Does a sum of classical squares stay positive?

(a) On the line, with [x, p] = i, let H be the Weyl-ordered operator with the symbol h = (4x² + p² − 3)² + (1/4)(p² − 1)². Prove or refute the claim H ≥ 0, and enclose E₀, the infimum of ⟨H⟩.
(b) As in (a), with h = (4x² + p² − 3)² + (1/2)(p² − 1)².

Bounds are rounded outwards (lower ones down, upper ones up). Gaps and percentages come from the rounded numbers as printed.

(a) Expanded, h = 16x⁴ + 8x²p² + 5p⁴/4 − 24x² − 13p²/2 + 37/4. Weyl ordering turns x²p² into px²p − 1/2. So H = (5/4)p⁴ + 8px²p − (13/2)p² + 16x⁴ − 24x² + 21/4.

H is real, so take ψ real. Products are reduced by parts: ∫fψψ′ = −½∫f′ψ², ∫fψ′ψ″ = −½∫f′ψ′² and ∫fψψ″ = ∫(½f″ψ² − fψ′²).

The squares
  (5/4)‖ψ″ − (16/5)x²ψ + (13/5)ψ‖² = ⟨(5/4)p⁴ + 8px²p − (13/2)p² + (64/5)x⁴ − (104/5)x² + 9/20⟩
  (16/5)‖x²ψ − (1/2)ψ‖² = ⟨(16/5)x⁴ − (16/5)x² + 4/5⟩
add up to ⟨H − 4⟩, so E₀ ≥ 4.

Mixing xψ′ into the squares does better:
  (5/4)‖ψ″ + (447/125)x²ψ + (92/25)xψ′ + (227/125)ψ‖² = ⟨(5/4)p⁴ + (1997/250)px²p − (457/50)p² + (199809/12500)x⁴ − (206961/6250)x² + 58859/12500⟩
  (191/12500)‖x²ψ + (130/191)xψ′ + (31/191)ψ‖² = ⟨(169/23875)px²p + (191/12500)x⁴ − (82/3125)x² − 3069/2387500⟩
  (47/9550)‖xψ′ − (146/47)ψ‖² = ⟨(47/9550)px²p + 14089/224425⟩
  (66/25)‖ψ′ + (491/264)xψ‖² = ⟨(66/25)p² + (241081/26400)x² − 491/100⟩
  (43/5280)‖xψ‖² = ⟨(43/5280)x²⟩
These add up to ⟨H − 6333/1175⟩, so E₀ ≥ 6333/1175 > 5.389.

The state e^(−7x²/8) has ⟨p⁴⟩ = 147/64, ⟨px²p⟩ = 3/4, ⟨p²⟩ = 7/8, ⟨x⁴⟩ = 12/49 and ⟨x²⟩ = 2/7, so E₀ ≤ 735/256 + 6 − 91/16 + 192/49 − 48/7 + 21/4 = 68927/12544 < 5.495.

So 5.389 ≤ E₀ ≤ 5.495, a gap of 1.9% of |E₀|. Numerically (uncertified) E₀ ≈ 5.4599. On the same scale the lower bounds 4.000 and 5.389 miss it by 27% and 1.3%, and the upper by 0.64%. The claim holds here. It can fail: the symbol x²p² gives px²p − 1/2, whose infimum is −1/4.

(b) Expanded, h = 16x⁴ + 8x²p² + 3p⁴/2 − 24x² − 7p² + 19/2. So H = (3/2)p⁴ + 8px²p − 7p² + 16x⁴ − 24x² + 11/2.

The squares
  (3/2)‖ψ″ − (8/3)x²ψ + (7/3)ψ‖² = ⟨(3/2)p⁴ + 8px²p − 7p² + (32/3)x⁴ − (56/3)x² + 1/6⟩
  (16/3)‖x²ψ − (1/2)ψ‖² = ⟨(16/3)x⁴ − (16/3)x² + 4/3⟩
add up to ⟨H − 4⟩, so E₀ ≥ 4.

The state e^(−5x²/6) has ⟨p⁴⟩ = 25/12, ⟨px²p⟩ = 3/4, ⟨p²⟩ = 5/6, ⟨x⁴⟩ = 27/100 and ⟨x²⟩ = 3/10, so E₀ ≤ 25/8 + 6 − 35/6 + 108/25 − 36/5 + 11/2 = 3547/600 < 5.912.

So 4.000 ≤ E₀ ≤ 5.912, a gap of 33% of |E₀|. Numerically (uncertified) E₀ ≈ 5.8620. On the same scale the lower bound misses it by 32%, and the upper by 0.85%. The claim holds here.